Two-electron density-matrix bounds for diborane (B₂H₆), (8e, 8o)

The model geometry is D2h, with these bond lengths in Å: B1–H1, B1–H2, B2–H1, B2–H2 1.32; B1–H3, B1–H4, B2–H5, B2–H6 1.20. Angles: B2–H1–B1 83°, H3–B1–H1 109°. Dihedrals: B2–H1–B1–H2 0°, H3–B1–H1–B2 about 113°. H is the Coulomb Hamiltonian of 8 electrons in the 8 natural orbitals of a ¹Ag CASSCF/cc-pVDZ solution, with 4 inner orbitals (2 ag, 1 b₁u, 1 b₂u) kept full. This finite model is defined by its integrals in double precision, and its lower bounds say nothing about the continuum.

Orbitals (D2h labels; main atomic weights):
1 (b₁u): σ(B–H); H3/H4/H5/H6 1s 48%, B 2s 33%
2 (ag): σ(B–H); H3/H4/H5/H6 1s 54%, B 2s 23%
3 (b₃u): σ(B–H); B 2p 57%, H3/H4/H5/H6 1s 42%
4 (b₂g): σ(B–H); H3/H4/H5/H6 1s 54%, B 2p 46%
5 (b₁u): σ*(B–H); H3/H4/H5/H6 1s 51%, B 2s 38%
6 (b₃u): σ*(B–H); H3/H4/H5/H6 1s 57%, B 2p 38%
7 (ag): σ*(B–H); H3/H4/H5/H6 1s 44%, B 2s 34%
8 (b₂g): σ*(B–H); B 2p 52%, H3/H4/H5/H6 1s 46%

The determinant Φ with occupations |22220000⟩ lies at −52.8148 hartree. E is H's lowest singlet eigenvalue, in millihartree (mEh) from there, and −E will be called the correlation energy. How closely does each positivity condition bound E, and what does it forbid?

Energy bounds are rounded outwards (lower ones down, upper ones up). The gaps and percentages that follow come from the printed numbers, and are rounded down where marked ≥.

⟨H⟩ is linear in the one- and two-electron density matrices (the moments), so its minimum under conditions that every state obeys is a lower bound, here certified in interval arithmetic. The minimizing moments are called the optimum. With annihilators a, occupations n = a†a and their total N, ⟨B†B⟩ ≥ 0 for any linear combination B of monomials aa (D), a†a† (Q) or a†a (G). For aaa (T1) or a†aa (T2), the three-electron terms cancel in ⟨B†B + BB†⟩ ≥ 0. The moments are spin-invariant, and obey the sum rules ⟨X(N − 8)⟩ = ⟨XS_z⟩ = 0 for X = 1 or a†a. So the 8 electrons form 10 singlet and 18 triplet pairs, as do the 8 holes. The 316 distinct moments fill blocks of these sizes.
operators | Ag | B₂g | B₁u | B₃u
D, Q, spin 0 | 12 | 8 | 8 | 8
D, Q, spin 1 | 4 | 8 | 8 | 8
G, spin 0 | 16 | 16 | 16 | 16
G, spin 1 | 16 | 16 | 16 | 16
T1, spin 1/2 | 42 | 42 | 42 | 42
T1, spin 3/2 | 14 | 14 | 14 | 14
T2, spin 1/2 | 128 | 128 | 128 | 128
T2, spin 3/2 | 56 | 56 | 56 | 56

H couples Φ by V = 97 mEh to a function with occupations |22110101⟩ that lies Δ = 2152 above it, so those two alone reach about Δ/2 − √(V² + Δ²/4) = −4.4. Full CI (468 ¹Ag functions) gives a state Ψ with the leading weights |22220000⟩ 0.966, |22110101⟩ 0.0033, |11221010⟩ 0.0030, |21211100⟩ 0.0024, |22111010⟩ 0.0021, |12121100⟩ 0.0020 and occupations 1.985, 1.984, 1.983, 1.980, 0.019, 0.018, 0.017, 0.014. Ψ proves E ≤ −56.0948 and is numerically exact, so a lower bound's gap to that is its own slack. Among cheaper upper bounds, CISD (45 functions) gives −54.70, CISDT (149 functions) gives −54.74 and CISDTQ (319 functions) gives −56.0821.

In the ladder, Pauli caps each spin orbital at one electron. An eigenvalue is the least value of a condition's mean square over B with coefficients of norm 1, and the last column has those below −10⁻⁵ of the next two conditions, at each optimum.
conditions | E ≥ | gap | gap over −E | seconds | eigenvalues
D | −3567 | 3510.9052 | 6259% | 0.08 | Q −2.8, G −11
D+Pauli | −3165 | 3108.9052 | 5542% | 0.1 | Q −1.0, G −6.0
DQ | −180.6 | 124.5052 | 222% | 0.1 | G −3.0, T1 −0.50
DG | −59.18 | 3.0852 | 5.5% | 0.2 | Q −0.010, T1 −0.011
DQG | −58.31 | 2.2152 | 3.9% | 0.3 | T1 −0.0024, T2 −0.0051
DQG+T1 | −56.488 | 0.3932 | 0.70% | 0.6 | T2 −0.0011
DQG+T2 | −56.1104 | 0.0156 | 0.028% | 2.3 | –
DQG+T1+T2 | −56.1104 | 0.0156 | 0.028% | 2.6 | –

D alone lets orbital 1 [σ(B–H)] hold 3.81 electrons, and Pauli closes 11% of the D gap.

The D+Pauli optimum violates Q, for example on orbitals 2, 4 [σ(B–H)]. For B = a†₂↑a†₄↑, B†B = (1−n₂↑)(1−n₄↑) = 1 − n₂↑ − n₄↑ + n₂↑n₄↑ has the rounded mean 0.000 in Ψ, but −0.995 in that optimum. In all, Q closes 96% of the D+Pauli gap. Imposing this inequality alone gives E ≥ −3036, or 4.3% of the gain from Q. All of Q on these 2 orbitals gives E ≥ −3000, or 5.5% of that gain.

The DQ optimum violates G, for example on orbitals 1, 2, 3, 4 [σ(B–H)]. Take B₁ = a†₁↑a₄↓ and B₂ = a†₂↑a₃↓.
rounded mean of | Ψ | DQ
B₁†B₁ = (1−n₁↑)n₄↓ = n₄↓ − n₁↑n₄↓ | 0.005 | −0.238
B₂†B₂ = (1−n₂↑)n₃↓ = n₃↓ − n₂↑n₃↓ | 0.006 | −0.247
B₁†B₂ = a†₄↓a₁↑a†₂↑a₃↓ = −a†₂↑a†₄↓a₃↓a₁↑ | −0.002 | 1.231
The last column's −0.247 for B₂ is already impossible, and the cross term makes it worse. For B = B₁ − B₂, ⟨B†B⟩ = −0.238 − 0.247 − 2×1.231 = −2.947, against 0.015 in Ψ. In all, G closes 98% of the DQ gap. Imposing this 2×2 block alone gives E ≥ −178.7, or 1.6% of the gain from G. All of G on these 4 orbitals gives E ≥ −178.2, or 2.0% of that gain.

The DG optimum violates Q, for example on orbitals 1, 2 [σ(B–H)] and 5, 7 [σ*(B–H)]. Take B₁ = a†₅↑a†₇↓, B₂ = a†₁↑a†₂↓ and B₃ = a†₁↓a†₂↑.
rounded mean of | Ψ | DG
B₁†B₁ = (1−n₅↑)(1−n₇↓) = 1 − n₅↑ − n₇↓ + n₅↑n₇↓ | 0.9846 | 0.9885
B₂†B₂ = (1−n₁↑)(1−n₂↓) = 1 − n₁↑ − n₂↓ + n₁↑n₂↓ | 0.0020 | 0.0012
B₃†B₃ = (1−n₁↓)(1−n₂↑) = 1 − n₁↓ − n₂↑ + n₁↓n₂↑ | 0.0020 | 0.0012
B₁†B₂ = a₇↓a₅↑a†₁↑a†₂↓ = a†₁↑a†₂↓a₇↓a₅↑ | 0.0287 | 0.0430
B₁†B₃ = a₇↓a₅↑a†₁↓a†₂↑ = a†₁↓a†₂↑a₇↓a₅↑ | −0.0267 | −0.0358
B₂†B₃ = a₂↓a₁↑a†₁↓a†₂↑ = a†₁↓a†₂↑a₂↓a₁↑ | −0.0019 | 0.0014
For B = B₁ − 9B₂ + 8B₃, the last column gives ⟨B†B⟩ = 0.9885 + 81×0.0012 + 64×0.0012 − 18×0.0430 − 16×0.0358 − 144×0.0014 = −0.3859, against 0.6044 in Ψ. In all, Q closes 28% of the DG gap. Imposing this 3×3 block alone gains next to nothing. All of Q on these 4 orbitals gives E ≥ −59.02, or 18% of the gain from Q.

The DQG optimum violates T1, for example on orbitals 3 [σ(B–H)] and 6, 8 [σ*(B–H)]. For B = a₈↑a₆↑a₃↑ (braces are anticommutators), {B†, B} = n₃↑n₆↑n₈↑ + (1−n₃↑)(1−n₆↑)(1−n₈↑) = 1 − n₃↑ − n₆↑ − n₈↑ + n₃↑n₆↑ + n₃↑n₈↑ + n₆↑n₈↑ has the mean 0.0032 in Ψ, but −0.0008 in that optimum. In all, T1 closes 82% of the DQG gap. Imposing this inequality alone gains next to nothing. All of T1 on these 3 orbitals gains next to nothing.

The DQG optimum violates T2, for example on orbitals 1, 2, 3, 4 [σ(B–H)]. Take B₁ = a†₂↓a₃↑a₁↑ and B₂ = a†₃↓a₄↑a₃↑.
rounded mean of | Ψ | DQG
{B₁†, B₁} = n₁↑(1−n₂↓)n₃↑ + (1−n₁↑)n₂↓(1−n₃↑) = n₂↓ − n₁↑n₂↓ + n₁↑n₃↑ − n₂↓n₃↑ | 0.0043 | 0.0055
{B₂†, B₂} = n₃↑(1−n₃↓)n₄↑ + (1−n₃↑)n₃↓(1−n₄↑) | 0.0035 | 0.0001
{B₁†, B₂} = −[n₃↑ + (1−n₃↑)]a†₁↑a†₃↓a₄↑a₂↓ = −a†₁↑a†₃↓a₄↑a₂↓ | 0.0018 | 0.0025
In the last column the cross term's size exceeds the Cauchy–Schwarz limit √(0.0055×0.0001) = 0.0007. For B = B₁ − 2B₂, ⟨B†B + BB†⟩ = 0.0055 + 4×0.0001 − 4×0.0025 = −0.0041, against 0.0111 in Ψ. In all, T2 closes 99.3% of the DQG gap. Imposing this 2×2 block alone gains next to nothing. All of T2 on these 4 orbitals gives E ≥ −58.28, or 1.4% of the gain from T2.

The DQG+T1 optimum violates T2, for example on orbitals 1, 2, 3, 4 [σ(B–H)] and 8 [σ*(B–H)]. Take B₁ = a†₁↓a₈↑a₂↑, B₂ = a†₂↓a₈↑a₁↑, B₃ = a†₃↓a₈↑a₄↑ and B₄ = a†₄↓a₈↑a₃↑.
rounded mean of | Ψ | DQG+T1
{B₁†, B₁} = (1−n₁↓)n₂↑n₈↑ + n₁↓(1−n₂↑)(1−n₈↑) = n₁↓ − n₁↓n₂↑ − n₁↓n₈↑ + n₂↑n₈↑ | 0.006371 | 0.006341
{B₂†, B₂} = n₁↑(1−n₂↓)n₈↑ + (1−n₁↑)n₂↓(1−n₈↑) | 0.005737 | 0.005581
{B₃†, B₃} = (1−n₃↓)n₄↑n₈↑ + n₃↓(1−n₄↑)(1−n₈↑) | 0.006384 | 0.005543
{B₄†, B₄} = n₃↑(1−n₄↓)n₈↑ + (1−n₃↑)n₄↓(1−n₈↑) | 0.006003 | 0.004923
{B₁†, B₂} = −[n₈↑ + (1−n₈↑)]a†₂↑a†₂↓a₁↓a₁↑ = −a†₂↑a†₂↓a₁↓a₁↑ | −0.001970 | −0.001914
{B₁†, B₃} = [n₈↑ + (1−n₈↑)]a†₂↑a†₃↓a₄↑a₁↓ = a†₂↑a†₃↓a₄↑a₁↓ | −0.001772 | −0.001549
{B₁†, B₄} = [n₈↑ + (1−n₈↑)]a†₂↑a†₄↓a₃↑a₁↓ = a†₂↑a†₄↓a₃↑a₁↓ | −0.001833 | −0.001983
{B₂†, B₃} = [n₈↑ + (1−n₈↑)]a†₁↑a†₃↓a₄↑a₂↓ = a†₁↑a†₃↓a₄↑a₂↓ | −0.001833 | −0.001983
{B₂†, B₄} = [n₈↑ + (1−n₈↑)]a†₁↑a†₄↓a₃↑a₂↓ = a†₁↑a†₄↓a₃↑a₂↓ | −0.001772 | −0.001549
{B₃†, B₄} = −[n₈↑ + (1−n₈↑)]a†₄↑a†₄↓a₃↓a₃↑ = −a†₄↑a†₄↓a₃↓a₃↑ | −0.002811 | −0.002154
For B = 7B₁ + 8B₂ + 8B₃ + 9B₄, the last column gives ⟨B†B + BB†⟩ = 49×0.006341 + 64×0.005581 + 64×0.005543 + 81×0.004923 − 112×0.001914 − 112×0.001549 − 126×0.001983 − 128×0.001983 − 144×0.001549 − 144×0.002154 = −0.003362, against 0.029528 in Ψ. In all, T2 closes 96% of the DQG+T1 gap. Imposing this 4×4 block alone gains next to nothing. All of T2 on these 5 orbitals gains next to nothing.

The optima's moments, here and above, are uncertified. In this selection, n with no arrow counts both spins.
rounded mean of | Ψ | DQG+T1+T2 | DQG+T1 | DQG | DQ
n₁ | 1.985 | 1.985 | 1.985 | 1.984 | 1.000
n₂ | 1.984 | 1.984 | 1.984 | 1.982 | 1.000
n₃ | 1.983 | 1.983 | 1.982 | 1.982 | 1.000
n₄ | 1.980 | 1.980 | 1.979 | 1.980 | 1.000
n₅ | 0.019 | 0.019 | 0.019 | 0.018 | 1.000
n₆ | 0.018 | 0.018 | 0.018 | 0.020 | 1.000
n₇ | 0.017 | 0.017 | 0.018 | 0.017 | 1.000
n₈ | 0.014 | 0.014 | 0.014 | 0.016 | 1.000
a†₆↑a†₆↓a₃↓a₃↑ | −0.034 | −0.034 | −0.033 | −0.047 | 0.000
a†₆↑a†₆↓a₄↓a₄↑ | −0.033 | −0.033 | −0.034 | −0.046 | 0.000
a†₇↑a†₇↓a₂↓a₂↑ | −0.030 | −0.030 | −0.032 | −0.042 | 0.000

So −56.1104 ≤ E ≤ −56.0948. CISD provably holds at least 54.70/58.31 ≥ 93.8% of the correlation energy by DQG, and 54.70/56.1104 ≥ 97.4% by DQG+T1+T2.